Casimir bounds for spins 5/2 on a 15-site fragment of the face-centred cubic lattice

All 15 sites have spin s = 5/2. H = Σ J Sᵢ·Sⱼ over 36 bonds:
J = 1 on 1–2, 1–3, 1–5, 2–3, 2–7, 3–4, 3–5, 3–6, 3–7, 3–8, 4–6, 4–8, 4–9, 5–7, 5–8, 5–10, 6–8, 6–11, 7–8, 7–12, 8–9, 8–10, 8–11, 8–12, 8–13, 9–11, 9–13, 9–14, 10–12, 10–13, 11–13, 11–15, 12–13, 13–14, 13–15, 14–15
Bound E₀, the lowest of its 4.7×10¹¹ energies, by splitting H into solvable pieces.

Bounds are rounded outwards (lower ones down, upper ones up). Gaps, the slack and its shares come from the printed numbers.

If H is a sum of pieces, E₀ is at least the sum of their lowest eigenvalues. S(A) sums the spins on the sites A, so S(A)² = Σ s(s+1) + 2Σ Sᵢ·Sⱼ. Two such spins of sizes a and b, coupled to c (written a ⊗ b → c), have S(A)·S(B) = [c(c+1) − a(a+1) − b(b+1)]/2. Images are under the 8 symmetries generated by (4 6)(9 11)(14 15), (1 2)(5 7)(10 12) and (1 14)(2 15)(3 13)(4 10)(5 9)(6 12)(7 11).

Minimizing each bond, E₀ ≥ −36×(5/2)×(5/2 + 1) = −315. That would need S₈·S(3…7,9…13) = −10×8.75 = −87.5, below its minimum −65.

A star is a site with some of its neighbours. A linear program shares the couplings among stars:
  0.5 S₈·S(3…7,9…13) ≥ −0.5×(5/2)×(25 + 1) = −32.5
  0.5 S₃·S(1,2,4…8) ≥ −0.5×(5/2)×(35/2 + 1) = −23.125; likewise S₁₃·S(8…12,14,15)
  0.5 S₅·S(1,3,7,8,10) ≥ −0.5×(5/2)×(25/2 + 1) = −16.875; likewise S₇·S(2,3,5,8,12), S₉·S(4,8,11,13,14) and S₁₁·S(6,8,9,13,15)
  0.5 S₄·S(3,6,8,9) ≥ −0.5×(5/2)×(10 + 1) = −13.75; likewise S₆·S(3,4,8,11), S₁₀·S(5,8,12,13) and S₁₂·S(7,8,10,13)
  0.5 S₁·S(2,3,5) ≥ −0.5×(5/2)×(15/2 + 1) = −10.625; likewise S₂·S(1,3,7), S₁₄·S(9,13,15) and S₁₅·S(11,13,14)
Pairs in several pieces get their full J: 2×0.5 = 1 on 1–2, 1–3, 1–5, 3–4, 3–5, 3–8, 4–6, 4–8, 4–9, 5–7, 5–8 (and pairs equivalent by symmetry). So E₀ ≥ −32.5 − 2×23.125 − 4×16.875 − 4×13.75 − 4×10.625 = −243.75. No weights do better: ⟨Sᵢ·Sⱼ⟩ = −7.5 on 1–2, 1–3; −6.25 on 1–5, 3–4, 3–5, 3–8, 4–9, 5–8; −8.125 on 4–6; −6.875 on 4–8; −8.75 on 5–7 (and images) obeys all such inequalities at this energy. But it makes S(3,4,6,8)² = 35 + 2×(−3×6.25 − 8.125 − 2×6.875) = −46.25, below its minimum 0.

Adding triangles and tetrahedra:
  (1/4) S(3,4,6,8)² ≥ 0; likewise S(8,10,12,13)²
  (1/4) S(3,5,7,8)² ≥ 0; likewise S(8,9,11,13)²
  (1/6) S₅·S(1,7,10) ≥ −(1/6)×(5/2)×(15/2 + 1) = −85/24; likewise S₇·S(2,5,12), S₉·S(4,11,14) and S₁₁·S(6,9,15)
  (1/6) S₁·S(2,5) ≥ −(1/6)×(5/2)×(5 + 1) = −5/2; likewise S₂·S(1,7), S₁₄·S(9,15) and S₁₅·S(11,14)
  (1/3) S(1,2,3)² ≥ (1/3)×(1/2)×(3/2) = 1/4; likewise S(13,14,15)²
  (1/6) S(1,3,5)² ≥ (1/6)×(1/2)×(3/2) = 1/8; likewise S(2,3,7)², S(9,13,14)² and S(11,13,15)²
  (1/4) S(3,4,6)² ≥ (1/4)×(1/2)×(3/2) = 3/16; likewise S(10,12,13)²
  (1/12) S(3,5,7)² ≥ (1/12)×(1/2)×(3/2) = 1/16; likewise S(9,11,13)²
  (1/4) S(4,8,9)² ≥ (1/4)×(1/2)×(3/2) = 3/16; likewise S(5,8,10)², S(6,8,11)² and S(7,8,12)²
  (1/3) S₅·S(1,10) ≥ −(1/3)×(5/2)×(5 + 1) = −5; likewise S₇·S(2,12), S₉·S(4,14) and S₁₁·S(6,15)
Pairs in several pieces get their full J: 2/3 + 2×1/6 = 1 on 1–2; 2/3 + 1/3 = 1 on 1–3; 2×1/3 + 2×1/6 = 1 on 1–5; 2×1/2 = 1 on 3–4, 3–8, 4–6, 4–8, 5–8; 1/2 + 1/3 + 1/6 = 1 on 3–5, 4–9; 1/2 + 3×1/6 = 1 on 5–7 (and pairs equivalent by symmetry). Subtract the squares' s(s+1) terms, 13×(35/4) = 455/4. So E₀ ≥ −4×85/24 − 4×5/2 + 2×1/4 + 4×1/8 + 2×3/16 + 2×1/16 + 4×3/16 − 4×5 − 455/4 = −467/3. Bicliques such as S(3,8)·S(4,5,6,7) gain nothing.

S(A)², S(B)² and S(A)·S(B) commute, so mixed pieces are solvable too, bonded or not:
  0.42 S₅·S(1,3,7,8,10) + 0.07 S(1,3,7,8,10)² is least at 5/2 ⊗ 15/2 → 5: 0.42×(−21.25) + 0.07×63.75 = −4.4625 [4 images]
  −0.14 S₄·S(9,11,13,14) + 0.04 S(9,11,13,14)² is least at 5/2 ⊗ 4 → 13/2: −0.14×10 + 0.04×20 = −0.6 [4 images]
  0.5 S₁·S(2,3,5) + 0.14 S(2,3,5)² is least at 5/2 ⊗ 7/2 → 1: 0.5×(−11.25) + 0.14×15.75 = −3.42 [4 images]
  0.43 S₈·S(3,4,6) + 0.5 S(3,4,6)² is least at 5/2 ⊗ 3/2 → 1: 0.43×(−5.25) + 0.5×3.75 = −0.3825 [2 images]
  0.43 S₈·S(4,9) + 0.36 S(4,9)² is least at 5/2 ⊗ 2 → 1/2: 0.43×(−7) + 0.36×6 = −0.85 [4 images]
  −0.5 S₁·S₇ ≥ −0.5×(5/2)×(5/2) = −3.125; likewise S₂·S₅, S₉·S₁₅ and S₁₁·S₁₄
  −0.14 S₁·S₈ ≥ −0.14×(5/2)×(5/2) = −0.875; likewise S₂·S₈, S₈·S₁₄ and S₈·S₁₅
  0.29 S₃·S₈ ≥ −0.29×(5/2)×(5/2 + 1) = −2.5375; likewise S₈·S₁₃
  0.01 S₅·S₈ ≥ −0.01×(5/2)×(5/2 + 1) = −0.0875; likewise S₇·S₈, S₈·S₉ and S₈·S₁₁
Pairs in several pieces get their full J: 2×0.5 = 1 on 1–2; 0.5 + 0.28 + 0.14 + 0.08 = 1 on 1–3; 0.5 + 0.42 + 0.08 = 1 on 1–5; 0.28 + 0.14 + 0.08 − 0.5 = 0 on 1–7; 0.14 − 0.14 = 0 on 1–8, 1–10, 3–10, 4–11; 0.42 + 0.28 + 0.14 + 2×0.08 = 1 on 3–5; 0.43 + 0.29 + 2×0.14 = 1 on 3–8; 2×0.43 + 0.14 = 1 on 4–8; 0.72 + 0.42 − 0.14 = 1 on 4–9; 2×0.42 + 2×0.08 = 1 on 5–7; 0.43 + 0.42 + 0.14 + 0.01 = 1 on 5–8 (and pairs equivalent by symmetry). Subtract the squares' s(s+1) terms, 9.6×8.75 = 84. So E₀ ≥ −4×4.4625 − 4×0.6 − 4×3.42 − 2×0.3825 − 4×0.85 − 4×3.125 − 4×0.875 − 2×2.5375 − 4×0.0875 − 84 = −143.52.

Any state's mean energy bounds E₀ from above. A collinear state with 2, 4, 5, 8, 11, 12, 14 down frustrates 1–3, 3–6, 3–7, 4–8, 5–8, 8–11, 8–12, 9–13, 10–13, 13–15 and gives −26×6.25 + 10×6.25 = −100. In a coupled state Sᵢ acts as gᵢS(A) (projection theorem), with g = 1 at first. Joining A to B adds the energy K times the product S(A)·S(B), where K = Σ J gᵢgⱼ over the bonds between them:
  Align S(1,7,10) to 15/2: g = 1/3.
  Align S(3,13) to 5: g = 1/2.
  Align S(4,11,14) to 15/2: g = 1/3.
  Align S(5,12) to 5: g = 1/2.
  Align S(6,9) to 5: g = 1/2.
  S(1,7,10) with S(5,12), 15/2 ⊗ 5 → 5/2: product (8.75 − 63.75 − 30)/2 = −42.5, K = 5×1×(1/3)×(1/2) = 5/6, energy −425/12; g scales by (63.75 − 42.5)/8.75 = 17/7 and −10/7.
  S(4,11,14) with S(6,9), 15/2 ⊗ 5 → 5/2: product (8.75 − 63.75 − 30)/2 = −42.5, K = 5×1×(1/3)×(1/2) = 5/6, energy −425/12; g scales by (63.75 − 42.5)/8.75 = 17/7 and −10/7.
  S(1,5,7,10,12) with S₂, 5/2 ⊗ 5/2 → 1: product (2 − 8.75 − 8.75)/2 = −7.75, K = 2×1×(17/21) = 34/21, energy −527/42; g scales by 1/2 and 1/2.
  S(4,6,9,11,14) with S₁₅, 5/2 ⊗ 5/2 → 1: product (2 − 8.75 − 8.75)/2 = −7.75, K = 2×1×(17/21) = 34/21, energy −527/42; g scales by 1/2 and 1/2.
  S(1,2,5,7,10,12) with S(4,6,9,11,14,15), 1 ⊗ 1 → 2: product (6 − 2 − 2)/2 = 1, K = 0, energy 0; g scales by 1/2 and 1/2.
  S(1,2,4,5,6,7,9,10,11,12,14,15) with S₈, 2 ⊗ 5/2 → 9/2: product (24.75 − 6 − 8.75)/2 = 5, K = 4×1×(17/84) + 4×1×(−5/28) = 2/21, energy 10/21; g scales by (6 + 5)/24.75 = 4/9 and 5/9.
  S(1,2,4…12,14,15) with S(3,13), 9/2 ⊗ 5 → 1/2: product (0.75 − 24.75 − 30)/2 = −27, K = 6×1×(17/189)×(1/2) + 2×1×(1/9)×(1/2) + 4×1×(−5/63)×(1/2) + 2×1×(1/2)×(5/9) = 7/9, energy −21.
So E₀ ≤ −2×425/12 − 2×527/42 + 10/21 − 21 = −4891/42, with S = 1/2.

method | certified E₀ | relative gap to −121.94
36 bonds | ≥ −315.00 | 158%
+ 1417 stars | ≥ −243.75 | 99.9%
+ 30 triangles and tetrahedra | ≥ −155.67 | 28%
+ 82 bicliques | ≥ −155.67 | 28%
32 pieces as above | ≥ −143.52 | 18%
best mixed pieces found on pairs, ≤ 6 connected sites, stars or bicliques (0.6 s) | ≥ −132.53 | 8.7%
SDP, ⟨O†O⟩ ≥ 0 for O linear in the spins (26 moments, <0.1 s) | ≥ −148.21 | 22%
SDP, O quadratic (957 moments, 1 s) | ≥ −125.09 | 2.6%
collinear | ≤ −100.00 | 18%
coupled | ≤ −116.45 | 4.5%
matrix-product state (80 multiplets kept, S = 1/2, 7 s) | ≤ −121.94 | 0

Uncertified ⟨Sᵢ·Sⱼ⟩, averaged over images, in the matrix-product state (coupled state in brackets): −6.07 (−6.27) on 1–2, −2.29 (−1.36) on 1–3, −6.49 (−6.68) on 1–5, −1.07 (−0.07) on 3–4, −0.49 (−0.07) on 3–5, −5.25 (−7.50) on 3–8, −6.37 (−7.08) on 4–6, −0.53 (0.06) on 4–8, −6.94 (−7.08) on 4–9, −6.10 (−7.08) on 5–7, −0.78 (0.06) on 5–8. The last split's slack, −121.94 + 143.52 = 21.58, divides among its pieces by how far their means in that state (from unrounded correlations) exceed their minima:
piece | mean | minimum | share with images
0.43 S₈·S(4,9) + 0.36 S(4,9)² | 0.74 | −0.85 | 29%
0.43 S₈·S(3,4,6) + 0.5 S(3,4,6)² | 1.9 | −0.3825 | 21%
−0.14 S₁·S₈ | −0.21 | −0.875 | 12%
0.29 S₃·S₈ | −1.52 | −2.5375 | 9%
−0.14 S₄·S(9,11,13,14) + 0.04 S(9,11,13,14)² | −0.10 | −0.6 | 9%
0.5 S₁·S(2,3,5) + 0.14 S(2,3,5)² | −2.93 | −3.42 | 9%
−0.5 S₁·S₇ | −2.86 | −3.125 | 5%
0.42 S₅·S(1,3,7,8,10) + 0.07 S(1,3,7,8,10)² | −4.31 | −4.4625 | 3%
0.01 S₅·S₈ | −0.01 | −0.0875 | 1%
Rounding makes the shares total 98%.